Pairing of 48 active neutrons in the orbits above ²⁰⁸Pb: quasi-spin bounds

Above a frozen core, the model keeps six levels (g9/2, i11/2, j15/2, d5/2, s1/2, g7/2) at ε = 0, 0.8, 1.4, 1.6, 2, 2.5 MeV, with room for Ω = 5, 6, 8, 3, 1, 4 time-reversed pairs. All 48 neutrons are paired (seniority 0). With p_j pairs in level j, and S₊ = Σ S_j₊ creating a pair in any state,
H = 1.6 p₂ + 2.8 p₃ + 3.2 p₄ + 4 p₅ + 5 p₆ − G S₊S₋, G = 0.15 MeV.
Bound the lowest energy E in this sector.

Bounds are rounded outwards (lower ones down, upper ones up), and the terms that go into them to the safe side. Gaps come from the printed numbers, unless stated otherwise.

The levels are quasi-spins 5/2, 3, 4, 3/2, 1/2, 2, with S_j₊S_j₋ = p_j(Ω_j − p_j + 1). The Fermi sea p = (5, 6, 8, 3, 1, 1) gives E ≤ 50.6 − 0.15·(5·1 + 6·1 + 8·1 + 3·1 + 1·1 + 1·4) = 46.55. The total quasi-spin is ≤ 27/2, so its Casimir gives S₊S₋ ≤ 24·4 = 96 and E ≥ 50.6 − 0.15·96 = 36.2. The state φ that attains 96 fills each level to 8/9, and has energy (8/9)·65.6 − 14.4 ≤ 43.92.

Hole pairs as bosons. The full levels have Σ 2ε_jΩ_j = 65.6, and S₊S₋ = S₋S₊ + 21. Since Ω_j − p_j ≥ S_j₋S_j₊/Ω_j, Cauchy–Schwarz shows that each of the 3 missing pairs takes away at most z, for any z > 5 with G Σ Ω_j/(z − 2ε_j) ≤ 1. At z = 7.093 that sum is 0.15·(5/7.093 + 6/5.493 + 8/4.293 + 3/3.893 + 1/3.093 + 4/2.093) < 1, so E ≥ 65.6 − 3.15 − 3·7.093 ≥ 41.17.

Cauchy–Schwarz. Here the hole ordering S₊S₋ = S₋S₊ + 21 does better. With weights w = 0.111, 0.174, 0.302, 0.126, 0.054, 0.233 of sum 1, S₋S₊ ≤ Σ S_j₋S_j₊/w_j, so H ≥ Σ f_j(p_j) − 3.15 with convex f_j:
f₁ = −(0.15/0.111)(p + 1)(5 − p), increments −4.05, −1.35, 1.35, 4.05, 6.76
f₂ = 1.6 p − (0.15/0.174)(p + 1)(6 − p), increments −1.85, −0.12, 1.60, 3.32, 5.05, 6.77
f₃ = 2.8 p − (0.15/0.302)(p + 1)(8 − p), increments −0.18, 0.81, 1.81, 2.80, 3.79, 4.79, 5.78, 6.77
f₄ = 3.2 p − (0.15/0.126)(p + 1)(3 − p), increments 2.01, 4.39, 6.77
f₅ = 4 p − (0.15/0.054)(p + 1)(1 − p), increments 6.78
f₆ = 5 p − (0.15/0.233)(p + 1)(4 − p), increments 3.71, 5.00, 6.29, 7.58
The 24 smallest increments end at 6.77 (next: 6.77) and give p = (5, 6, 7, 3, 0, 3), so E ≥ 0 + 9.6 + 15.626 + 9.6 − 2.778 + 12.424 − 3.15 ≥ 41.32.

Two-level pieces. Write H as a sum of five pieces, each with one step of the spectrum and a share of G, so that E is at least the sum of their minima. With q pairs above level k, a piece is tridiagonal in q, for two quasi-spins that Perron–Frobenius makes maximal.
k | piece | quasi-spins | q | lowest ≥
1 | 1.6 q − 0.009 S₊S₋ | 5/2, 11 | 19 to 22 | 29.656
2 | 1.2 q − 0.036 S₊S₋ | 11/2, 8 | 13 to 16 | 12.903
3 | 0.4 q − 0.0195 S₊S₋ | 19/2, 4 | 5 to 8 | 0.763
4 | 0.8 q − 0.039 S₊S₋ | 11, 5/2 | 2 to 5 | −0.555
5 | 1 q − 0.0465 S₊S₋ | 23/2, 2 | 1 to 4 | −1.348
Piece 1 has diagonal (29.671, 31.388, 33.141, 34.93) and off-diagonal −0.009·(√300, √336, √198). Shifted by −29.656, its pivots are 0.0150, 0.112, 3.24, 5.3 > 0.
Piece 2 has diagonal (13.332, 14.568, 15.948, 17.472) and off-diagonal −0.036·(√462, √600, √432). Shifted by −12.903, its pivots are 0.429, 0.269, 0.158, 1.0 > 0.
Piece 3 has diagonal (1.2395, 1.347, 1.5325, 1.796) and off-diagonal −0.0195·(√342, √504, √408). Shifted by −0.763, its pivots are 0.477, 0.311, 0.153, 0.022 > 0.
Summing all five, E ≥ 41.41.

Barta. No off-diagonal element of H is positive, so E is at least the least local energy Hψ/ψ of any ψ > 0. With the amplitude Π x_j^p_j on each placement of the 24 pairs, Hψ/ψ = Σ 2ε_j p_j − G[24 + (Σ p_j/x_j)(Σ (Ω_j − p_j) x_j)]. For x = 1, 0.774, 0.605, 0.549, 0.438, 0.295, the five lowest of the 50 fillings p and the highest are
(5, 6, 8, 0, 1, 4): 56 − 0.15·(24 + 41.8176·1.647) ≥ 42.068
(5, 6, 8, 1, 0, 4): 55.2 − 0.15·(24 + 41.3559·1.536) ≥ 42.071
(2, 6, 8, 3, 1, 4): 65.6 − 0.15·(24 + 44.282·3) ≥ 42.073
(5, 6, 8, 3, 1, 1): 50.6 − 0.15·(24 + 37.1125·0.885) ≥ 42.073
(5, 6, 7, 1, 1, 4): 56.4 − 0.15·(24 + 41.9862·1.703) ≥ 42.074
(4, 6, 8, 3, 1, 2): 55.6 − 0.15·(24 + 39.5024·1.59) ≥ 42.578
So E ≥ 42.068.

The projected BCS state (S₁₊ + 0.76 S₂₊ + 0.59 S₃₊ + 0.53 S₄₊ + 0.42 S₅₊ + 0.29 S₆₊)²⁴|0⟩/24! has a squared norm of about 2.25×10⁻⁷, the t²⁴ coefficient of (1 + t)⁵ (1 + 0.5776 t)⁶ (1 + 0.3481 t)⁸ (1 + 0.2809 t)³ (1 + 0.1764 t) (1 + 0.0841 t)⁴. It has ⟨p⟩ ≈ 4.83, 5.66, 7.27, 2.66, 0.830, 2.74 and, from unrounded values, Σ 2ε_j⟨p_j⟩ ≤ 54.97041 and ⟨S₊S₋⟩ ≥ 84.82475, so E ≤ 54.97041 − 0.15·84.82475 ≤ 42.2467. Barta's least and greatest local energies Hψ/ψ for a converged ψ > 0 (50 components, 20 ms) give 42.2453 ≤ E ≤ 42.2454, with ⟨p⟩ ≈ 4.84, 5.66, 7.26, 2.66, 0.828, 2.75. That upper bound is a gain of 4.3046 MeV on the sea, of which this projected state misses 0.030%.

The column G = 0.15 gives the gap from each lower bound above to 42.2454, as a share of that gain. The other two use their own gains, and retuned, unrounded bounds.
method | G = 0.0375 | G = 0.15 | G = 0.6 | time
Casimir | 2154% | 140% | 21% | <1 ms
bosons | 64% | 25% | 11% | 0.2 s
Cauchy–Schwarz | 1.0% | 21% | 11% | 70 ms
two-level pieces | 132% | 19% | 0.90% | 0.1 s
Barta | 75% | 4.1% | 0.10% | 50 ms